Choosing N-representability conditions beyond P, Q and G: the valence electrons of AlN⁻ at 2.40 Å

AlN⁻, with its nuclei 2.40 Å apart along z. We keep 9 electrons in 8 localized ROHF/cc-pVDZ orbitals of the doublet, and freeze the other 12. Filled in the mean field: 1 = s(N), 2 = s(Al), 3 = πx(Al–N), 4 = πy(Al–N). Half filled: 5 = σ(Al–N). Empty: 6 = πx*(Al–N), 7 = πy*(Al–N), 8 = σ*(Al–N).

H = Σ h_pq E_pq + ½ Σ (pq|rs)(E_pq E_rs − δ_qr E_ps), where E_pq = a_p†a_q + b_p†b_q, and a and b annihilate up and down electrons. Our bounds are for this finite model, defined by these rounded integrals, with h_pq = h_qp, (pq|rs) = (qp|rs) = (rs|pq) and all others zero. Repulsion integrals under 12 were replaced by their mean field. All energies are in millihartree.
h11 = −4041, h22 = −1936, h33 = −3044, h44 = −3044, h55 = −3355, h66 = −2195, h77 = −2195, h88 = −2280, h12 = −50, h15 = −19, h18 = 373, h25 = −301, h28 = −217, h36 = 762, h47 = 762, h58 = 535
(11|11) = 653, (11|22) = 192, (11|33) = 512, (11|44) = 512, (11|55) = 575, (11|66) = 314, (11|77) = 314, (11|88) = 348, (22|22) = 347, (22|33) = 205, (22|44) = 205, (22|55) = 210, (22|66) = 282, (22|77) = 282, (22|88) = 286, (33|33) = 445, (33|44) = 406, (33|55) = 449, (33|66) = 298, (33|77) = 279, (33|88) = 308, (44|44) = 445, (44|55) = 449, (44|66) = 279, (44|77) = 298, (44|88) = 308, (55|55) = 553, (55|66) = 298, (55|77) = 298, (55|88) = 341, (66|66) = 299, (66|77) = 272, (66|88) = 287, (77|77) = 299, (77|88) = 287, (88|88) = 331
(13|13) = 94, (14|14) = 94, (15|15) = 117, (16|16) = 33, (17|17) = 33, (18|18) = 41, (23|23) = 12, (24|24) = 12, (25|25) = 17, (26|26) = 52, (27|27) = 52, (28|28) = 44, (34|34) = 19, (35|35) = 23, (36|36) = 100, (38|38) = 14, (45|45) = 23, (47|47) = 100, (48|48) = 14, (58|58) = 74, (67|67) = 13, (68|68) = 18, (78|78) = 18
(11|15) = −16, (11|18) = −85, (11|25) = 57, (11|28) = 30, (11|36) = −184, (11|47) = −184, (11|58) = −143, (22|15) = 30, (22|25) = −17, (22|36) = 42, (22|47) = 42, (22|58) = 42, (33|18) = −56, (33|25) = 41, (33|28) = 30, (33|36) = −134, (33|47) = −117, (33|58) = −87, (44|18) = −56, (44|25) = 41, (44|28) = 30, (44|36) = −117, (44|47) = −134, (44|58) = −87, (55|15) = −27, (55|18) = −55, (55|25) = 53, (55|28) = 30, (55|36) = −141, (55|47) = −141, (55|58) = −122, (66|15) = 12, (66|18) = −20, (66|28) = 17, (66|36) = −20, (66|47) = −23, (66|58) = −12, (77|15) = 12, (77|18) = −20, (77|28) = 17, (77|36) = −23, (77|47) = −20, (77|58) = −12, (88|15) = 45, (88|18) = −32, (88|25) = 20, (88|28) = 25, (88|36) = −29, (88|47) = −29, (88|58) = −16
(12|15) = 13, (13|16) = −54, (13|68) = 18, (14|17) = −54, (14|78) = 18, (15|18) = −38, (15|36) = 24, (15|47) = 24, (15|58) = 17, (18|36) = 35, (18|47) = 35, (18|58) = 35, (23|26) = 23, (24|27) = 23, (25|28) = 22, (25|36) = −22, (25|47) = −22, (25|58) = −16, (36|47) = 84, (36|58) = 69, (47|58) = 69

How cheaply can we bound the energy E of the lowest doublet to within 3? The variational 2-RDM (two-electron reduced density matrix) lower bound, or bootstrap, is a semidefinite program. Its unknowns are the one- and two-body moments (expectation values), and it minimizes ⟨H⟩ under conditions that the true state meets. The moments that it finds, the minimizer, need not be those of any state. They can be taken real, and averaged over spin rotations and the changes of orbitals' signs that leave H unchanged. For an open shell, averaging over rotations makes the program smaller but the bound weaker. We start with the sum rules ⟨N⟩ = 9, ⟨E_pq N⟩ = 9⟨E_pq⟩ and ⟨S²⟩ = ¾, and with ⟨O†O⟩ ≥ 0 for every O that removes two electrons (the P condition), adds two (Q) or moves one (G). At each step we try further conditions, going on to larger ones, up to a limit, if none gains much. We shortlist them by their results, and from that list keep the cheapest that meets the target, or else the cheapest that gains at least three quarters as much as the best.

For orbital 1, say, α1 = a1†a1, β1 = b1†b1, α1′ = 1 − α1, n1 = E11, m1 = 2 − n1, S1 is its spin, and z1, s1 and d1 project on zero, single and double occupation. A configuration lists the number of electrons in each orbital. The upper bound comes from a trial state, here an equal mixture of the two degenerate lowest doublet eigenvectors, at −14883.33. Its main configurations, with their weights rounded down, are 22212000 38.5%, 22122000 38.5%, 22012200 2.2%, 22102020 2.2%, 22112100 2.2%, 22112010 2.2%. Numbers are computed in floating point unless they are called proved. Proved bounds are rounded outwards. Unproved energies and gains can be off by 1 in their last digit, as we round them so that they add up. Working uses the printed numbers, an expectation value given without working uses the unrounded moments, and a 0 may be a small number rounded.

Step 1. P, Q and G give −14936.13, which leaves a gap of 52.80. We show a few of the moments, rounded, in units of 10⁻³. We mostly pick ones that differ a lot from the trial state's, or that a test below depends on.
moment | meaning | trial state | minimizer
d7 | πy*(Al–N) doubly occupied | 38 | 102
m2 | holes in s(Al) | 46 | 189
m5 | holes in σ(Al–N) | 82 | 422
m2n8 | holes in s(Al) times electrons in σ*(Al–N) | 14 | 167
m5n8 | holes in σ(Al–N) times electrons in σ*(Al–N) | 100 | 158
S4·S7 | spin correlation of πy(Al–N) and πy*(Al–N) | −38 | −76
E73E64 | electrons from πx(Al–N) to πy*(Al–N) and from πy(Al–N) to πx*(Al–N) | 97 | 402
Against the trial state, the minimizer changes the terms of H that move no electrons by +90.3. Among the others, it saves most on moving two electrons from πx(Al–N) and πy(Al–N) to πx*(Al–N) and πy*(Al–N) (−46.2), then an electron from πx(Al–N) to πx*(Al–N) (−21.1), then an electron from πy(Al–N) to πy*(Al–N) (−21.1).

To find the numbered tests, we scan thousands of simple inequalities at the minimizer, and pick a few that it breaks, favouring short ones with a large estimated gain. For contrast, we sometimes add one that it meets.

(1) W = S4·S7 − S2·S7 vanishes unless πy*(Al–N) has an unpaired electron. If only orbital 4 has one too, W ≥ −¾, and if only 2 has, W ≥ −¼. If both have, W is 0 in the quartet and ±½√3 in the doublets. So, rounding down, W ≥ −⅞ s7.
⟨⅞ s7 + S4·S7 − S2·S7⟩ = ⅞(66) + (−76) − 20 ≈ −38, which is impossible. The trial state gives 37. Mixing in 38/75 ≈ 51% of the trial state would repair it, so alone it can close at most that much of the gap.

(2) X = α2′ + α5′ − α8 takes integer values, so X(X − 1) ≥ 0.
⟨½X(X − 1)⟩ = ⟨α8 + α2′α5′ − α2′α8 − α5′α8⟩ = 53 + 8 − 40 − 48 = −27, which is impossible. The trial state gives 2.7.

(3) An orbital that is empty or doubly occupied acts as a spin ½ (Anderson's pseudospin), which adding a pair flips. W = ¼[(n2 − 1)(n3 − 1) + (E23² + E32²)] is a product of the pseudospins of s(Al) and πx(Al–N). It is ¼ or −¾ if neither is singly occupied, and otherwise 0. So W ≤ ¼(1 − s3).
⟨¼(1 − s3) − W⟩ = ⟨¼ m2 + ½ z3 − ¼ m2m3 − ½ E32²⟩ = ¼(189) + ½(77) − ¼(217) − ½(36) = 13.5, so it holds. The trial state gives 33.

Erdahl's T1 condition is ⟨O†O + OO†⟩ ≥ 0 for any sum O of products of three annihilators. The three-body terms cancel. T2 is like T1, but for products of a creator followed by two annihilators. T2′ extends T2 by letting each of its two squares add its own single annihilators, on any of the same orbitals, to O. Braces limit O to some orbitals. Three sets in braces give the orbitals for each of O's three factors. Doublet or quartet limits O to that spin. We can ask that a few orbitals have a positive reduced density matrix, with only the electron numbers and spins that the other orbitals can complete. Its higher moments are new unknowns, shared with any other condition on those orbitals.
A condition's cost is its number of Lagrange multipliers: one for an equation or inequality, and r(r + 1)/2 for each spin block with r rows, which makes 6304 for P, Q and G. Its least eigenvalue is that of its matrix at the current minimizer, in the moments' units, with a row for each distinct product of operators. Its gain is the rise in the bound when we add it and solve again. A density matrix has a row for each allowed state. Higher moments are chosen to make the least eigenvalue as large as possible, even where kept conditions share them.
To search for good orbitals for a type of condition, we estimate the gains of many choices, solve with up to three of the most promising, and list the best. Other candidates may just take the orbitals of a numbered test. In all we solve with 19 conditions, and list 12.
condition | cost | least eigenvalue | gain
(1) alone | 1 | – | 0.54
(2) alone | 1 | – | 1.59
density matrix of {2,3} | 15 | 3.8 | 0.00
T1 on {3,4,6,7} | 220 | −56 | 5.48
doublet T2 on {6,7}†{3,4}{3,6,7} | 253 | −42 | 2.48
quartet T2 on {3,4,6,7} | 300 | −65 | 5.60
quartet T1 on {2,3,4,5,6,7,8} | 630 | −27 | 4.76
T2 on {4,6,7}†{6,7}{3,4,6} | 681 | −57 | 5.14
T1 on {2,3,4,6,7} | 875 | −58 | 8.58
doublet T2 on {3,4,6,7}†{3,4,6}{3,4,7} | 1596 | −73 | 4.65
T2′ on {3,4,6,7}†{6,7}{3,4,6,7} | 1806 | −65 | 6.82
T1 on {2,3,4,5}{2,3,4,5}{5,6,7,8} | 2061 | −79 | 11.60
We keep T1 on {2,3,4,5}{2,3,4,5}{5,6,7,8}, and the gap falls to 41.20.

Step 2.
moment | meaning | trial state | minimizer
d8 | σ*(Al–N) doubly occupied | 16 | 37
m2 | holes in s(Al) | 46 | 173
m5 | holes in σ(Al–N) | 82 | 431
S6·S7 | spin correlation of πx*(Al–N) and πy*(Al–N) | 0 | 48
E63E74 | electrons from πx(Al–N) to πx*(Al–N) and from πy(Al–N) to πy*(Al–N) | −204 | −511

(4) The spin of πy*(Al–N) can couple to πx*(Al–N) only while that holds one electron, and S6·S7 is −¾ in a singlet and ¼ in a triplet. So S6·S7 ≤ ¼ s6.
⟨¼ s6 − S6·S7⟩ = ¼(114) − 48 = −19.5, which is impossible. The trial state gives 21.5.

(5) X = α1′ + α5′ + β8 − β1′ − α8 takes integer values, so X(X − 1) ≥ 0.
⟨½X(X − 1)⟩ = ⟨β1′ + α8 − α1′β1′ + α1′α5′ − β1′α5′ − α1′α8 + β1′α8 + α1′β8 − β1′β8 − α5′α8 + α5′β8 − α8β8⟩ = 14 + 48 − 13 + 3 − 4 − 13 + 12 + 12 − 13 − 42 + 23 − 37 = −10, which is impossible. The trial state gives 0.6.

(6) W = S5·S8 − S2·S8 vanishes unless σ*(Al–N) has an unpaired electron. If only orbital 5 has one too, W ≥ −¾, and if only 2 has, W ≥ −¼. If both have, W is 0 in the quartet and ±½√3 in the doublets. So, rounding down, W ≥ −⅞ s8.
⟨⅞ s8 + S5·S8 − S2·S8⟩ = ⅞(21) + (−27) − 5 ≈ −13.6, which is impossible. The trial state gives 9.1.

Occupation probabilities are only the diagonal of a density matrix: each pattern of up and down electrons on the orbitals gets a nonnegative probability.
We solve with 22 conditions, and list 12. From a long list like this one we also drop some at random, but never the best of all.
condition | cost | least eigenvalue | gain
density matrix of {6,7} | 15 | −9.9 | 0.42
occupation probabilities of {2,4,7} | 36 | 0.22 | 0.00
density matrix of {2,5,8} | 105 | −1.1 | 1.04
density matrix of {1,5,8} | 105 | −0.81 | 2.74
(6) for every choice of orbitals | 336 | – | 0.74
T1 on {2,3,4,6,7} | 875 | −37 | 4.39
density matrix of {3,4,6,7} | 944 | −1.3 | 4.59
T1 on {2,3,4,5,6,7} | 2695 | −43 | 5.40
T2 on {2,5,6,7}†{2,3,6,7}{2,4,6,7} | 5098 | −45 | 3.82
T1 on {2,3,4,5,6,7,8} | 6958 | −43 | 8.45
T1 on {1,2,3,6}{3,4,5,6,7,8}{1,3,4,5,6,7,8} | 11248 | −43 | 8.78
T2 on {2,3,4,5,6,7}†{3,4,6,7}{2,3,4,6,7} | 12270 | −57 | 5.68
We keep T1 on {2,3,4,5,6,7,8}, and the gap falls to 32.75.

Step 3. The unit is now 10⁻⁴.
moment | meaning | trial state | minimizer
m2 | holes in s(Al) | 458 | 1324
m5 | holes in σ(Al–N) | 822 | 3958
z1 | s(N) empty | 33 | 145
m1n8 | holes in s(N) times electrons in σ*(Al–N) | 85 | 554
E73E64 | electrons from πx(Al–N) to πy*(Al–N) and from πy(Al–N) to πx*(Al–N) | 970 | 2956

(7) This tests the amplitude for moving two electrons from s(N) and πy*(Al–N) to πy(Al–N) and σ*(Al–N) with the T2 operators u = b1†a1b4, v = b1†a1b7 and w = b8†a1b7, writing (u,v) for ⟨u†v + vu†⟩.
(u,u) = ⟨α1β1′β4 + α1′β1β4′⟩ = ⟨β1′ − α1′β1′ + α1′β4′ − β1′β4′⟩ = 156 − 145 + 39 − 44 = 6
(v,v) = ⟨α1β1′β7 + α1′β1β7′⟩ = ⟨α1′ − α1′β1′ − α1′β7 + β1′β7⟩ = 156 − 145 − 85 + 90 = 16
(w,w) = ⟨α1β7β8′ + α1′β7′β8⟩ = ⟨β7 − α1′β7 + α1′β8 − β7β8⟩ = 1161 − 85 + 134 − 100 = 1110
(u,v) = ⟨−b7†b4α1′ + b7†b4β1′⟩ = −(−27) + (−16) = 11
(u,w) = ⟨b4†b8†b7b1⟩ = −220
(v,w) = ⟨b8†b1α1′ − b8†b1β7⟩ = −3 − (−38) = 35
For O = 6u − 2v + w, (O,O) = 36(6) + 4(16) + 1110 − 24(11) + 12(−220) − 4(35) = −1654, which is impossible. The trial state gives 774.

(8) X = α1′ + α5′ − α8 takes integer values, so X(X − 1) ≥ 0.
⟨½X(X − 1)⟩ = ⟨α8 + α1′α5′ − α1′α8 − α5′α8⟩ = 487 + 29 − 143 − 419 = −46, which is impossible. The trial state gives 27.4. So alone it can close at most 46/73.4 ≈ 63% of the gap.

We solve with 9 conditions, and list 8.
condition | cost | least eigenvalue | gain
(8) alone | 1 | – | 0.26
quartet T1 | 1596 | −76 | 1.01
T2 on {1,4,7,8} | 2380 | −89 | 1.19
T1 on {1,2,4,5,6,7,8} | 6958 | −133 | 2.39
T2 on {1,2,5,8}†{1,2,8}{3,4,5,6,7,8} | 12216 | −131 | 5.12
all of T1 | 15792 | −144 | 4.07
T2 on {1,2,5,8}†{1,2,4,5,8}{1,2,3,4,6,7,8} | 28486 | −138 | 6.42
T2′ on {1,2,4,5,7,8} | 30201 | −310 | 7.37
We keep T2 on {1,2,5,8}†{1,2,4,5,8}{1,2,3,4,6,7,8}, and the gap falls to 26.33.

Step 4. The unit is now 10⁻³.
moment | meaning | trial state | minimizer
m2 | holes in s(Al) | 46 | 125
m4 | holes in πy(Al–N) | 635 | 511
m5 | holes in σ(Al–N) | 82 | 360
E63 | an electron from πx(Al–N) to πx*(Al–N) | 15 | 35
E73E64 | electrons from πx(Al–N) to πy*(Al–N) and from πy(Al–N) to πx*(Al–N) | 97 | 279
Against the trial state, the minimizer changes the terms of H that move no electrons by +49.3. Among the others, it saves most on moving two electrons from πx(Al–N) and πy(Al–N) to πx*(Al–N) and πy*(Al–N) (−28.9), then an electron from πx(Al–N) to πx*(Al–N) (−10.6), then an electron from πy(Al–N) to πy*(Al–N) (−10.6).

(9) Let T = S1 + S3 + S6, the spin of s(N), πx(Al–N) and πx*(Al–N), and X = s3 − s1 − s6. If just 3 is singly occupied, X = 1 and a spin is left over, so T² ≥ ¾. Otherwise X ≤ 0. So T² ≥ ¾X.
⟨T² − ¾X⟩ = ⟨(3/2) s1 + (3/2) s6 + 2 S1·S3 + 2 S1·S6 + 2 S3·S6⟩ = (3/2)(9) + (3/2)(95) + 2(−1) + 2(0) + 2(−71) = 12, so it holds. The trial state gives 60.

We solve with 12 conditions, and list 9.
condition | cost | least eigenvalue | gain
occupation probabilities of {3,6,7} | 36 | 0.02 | 0.00
density matrix of {1,3,6} | 105 | −0.32 | 0.03
density matrix of {3,4,6,7} | 944 | −0.52 | 2.09
quartet T1 | 1596 | −3.5 | 0.18
quartet T2 on {1,2,3,4,6,7} | 4095 | −12 | 0.62
all of T1 | 15792 | −5.8 | 1.23
doublet T2 on {1,2,6,7,8}†{1,2,4,5,6,7}{1,2,4,5,6,7,8} | 28920 | −3.2 | 0.29
T2′ on {1,2,4,5,7,8} | 30201 | −13 | 1.98
T2′ on {1,2,6,7,8}†{1,2,3,4,5,6,7,8}{1,2,3,4,5,6,7,8} | 66486 | −26 | 5.81
We keep T2′ on {1,2,6,7,8}†{1,2,3,4,5,6,7,8}{1,2,3,4,5,6,7,8}, and the gap falls to 20.52.

In one more step we solve with 4 conditions, but the one that we would keep narrows the gap by only 5%. We stop without it.

These four additions cost 103991, and fall short of the target. Leaving out each addition in turn would lose 0.00, 2.14, 0.03 and 5.81. For comparison, P, Q and G would leave 28.68 with all of T1 at a cost of 15792, or 9.70 with all of T2′ at a cost of 164856.

For the member of the multiplet with Sz = S, which S₊ annihilates, instead of the average over rotations, P, Q and G alone would cost 18200 and leave an energy gap of 38.08.

For the conditions that we kept, the Lagrange multipliers write H as a constant plus terms with nonnegative expectation values (a sum-of-squares certificate, too long to print). Rounding them and the trial state, checking in exact arithmetic and rounding the result outwards proves −14903.85 ≤ E ≤ −14883.32.
Evaluating the certificate in the trial state shows where the remaining gap is, rounded so as to add up: 0.57 in P, 1.06 in Q, 7.11 in G, 4.76 in T1 on {2,3,4,5,6,7,8}, 0.40 in T2 on {1,2,5,8}†{1,2,4,5,8}{1,2,3,4,6,7,8} and 6.62 in T2′ on {1,2,6,7,8}†{1,2,3,4,5,6,7,8}{1,2,3,4,5,6,7,8}. The other condition has under 0.01.